A spin-4 Bose gas with collision energies 8, 5, 0, 3, 1: bounds for all particle numbers

N bosons of spin f = 4 share one spatial mode, so each has 9 states. With n_F the number of pairs of total spin F = 0, 2, 4, 6, 8,
H = 8 n₀ + 5 n₂ + 3 n₆ + n₈.
Bound the ground-state energy E_N for every N, and the energy per pair e = lim 2E_N/N².

Bounds are rounded outwards (lower ones down, upper ones up). Gaps and percentages come from the printed numbers.

The energy per pair is linear in the fractions x_F of pairs with each F, and any condensate bounds it from above. In one Zeeman state the x_F are squared Clebsch–Gordan coefficients, and the energies are about 1 for |4⟩, 1.933 for |3⟩, 1.194 for |2⟩, 2.110 for |1⟩ and 2.597 for |0⟩. The lowest has x = (0, 0, 0, 0, 1). Among all superpositions of two Zeeman states, the following have the two lowest interior minima. The state √p |3⟩ + √(1 − p) |1⟩ has (29/15) p² + (6337/3003) (1 − p)² + (782/715) p(1 − p), which is at most 1.282 at p = 0.53. The state √p |3⟩ + √(1 − p) |0⟩ has at most (29/15) p² + 2.5972 (1 − p)² + (1000/429) p(1 − p), which is at most 1.666 at p = 0.651. A search over all 9 amplitudes finds nothing below the best of these, so e ≤ 1.000, with x ≈ (0, 0, 0, 0, 1.000).

For k = 1, …, 8, the rank-k multipole's square, N + 2 Σ R_k(F) n_F with the 6j symbol R_k(F) = 9{4 4 F; 4 4 k}, isn't negative. So G_k = Σ R_k(F) x_F ≥ −1/(N − 1), which tends to 0. Minimizing over the x_F under such conditions bounds e from below. Start from e ≥ 0 at x₄ = 1, and each time impose the violated one that gains most.
1. G₅ = (−572 x₀ + 247 x₂ − 166 x₄ + 241 x₆ + 16 x₈)/572 is −0.290 there. Imposing G₅ ≥ 0 gives e ≥ 0.912, at x₄ = 8/91 and x₈ = 83/91. In its place, G₄ (which was −0.23) would give 0.704, G₁ (which was −0.50) would give 0.384 and G₂ (which was −0.15) would give 0.226.
All 8 now hold. As Σ x_F = 1,
8 x₀ + 5 x₂ + 3 x₆ + x₈ = 83/91 + (22/7) G₅ + (133/13) x₀ + (71/26) x₂ + (139/182) x₆,
so for every N, (83/91) N(N − 1) − (22/7) N ≤ 2E_N ≤ N(N − 1).

Unrounded, the best condensate has G₁ ≈ 0.80, G₂ ≈ 0.51, G₃ ≈ 0.25, G₄ ≈ 0.098, G₅ ≈ 0.028, G₆ ≈ 0.0056, G₇ ≈ 0.00070, G₈ ≈ 4.1×10⁻⁵. Its excess of 0.088 over 0.912 comes from the certificate's terms (multiplier times value in the unrounded state), led by (22/7)·0.0280 for G₅ (100%).

Any q of the bosons have at least the q-particle ground energy, so that energy per pair also bounds e. It can be taken for the plain H, or after subtracting the best multiples of the G_k.
q | levels | e ≥, plain | e ≥, with G_k | gap | time
2 | 5 | 0.000 | 0.912 | 9.0% | <1 ms
3 | 13 | 0.000 | 0.912 | 9.0% | 30 ms
4 | 33 | 0.628 | 0.938 | 6.3% | 0.1 s
6 | 151 | 0.754 | 0.950 | 5.1% | 0.2 s
8 | 526 | 0.939 | 0.982 | 1.8% | 0.4 s
Gaps are shares of 89/45 − 1.000, the gain over the mean pair energy. So 0.982 ≤ e ≤ 1.000, with the lower bound from the row q = 8, whose own certificate isn't printed.

At finite N, the bounds on E_N are:
N | ≥ (same certificate) | ≥ (linear program at this N) | ≤ (diagonalization) | ≤ (condensate)
6 | 4.2 | 4.2 | 11.4 | 15.0
8 | 12.9 | 12.9 | 26.4 | 28.0
9 | 18.6 | 18.6 | 33.9 | 36.0
12 | 41.3 | 41.3 | 66.0 | 66.0
16 | 84.3 | 84.3 | 120.0 | 120.0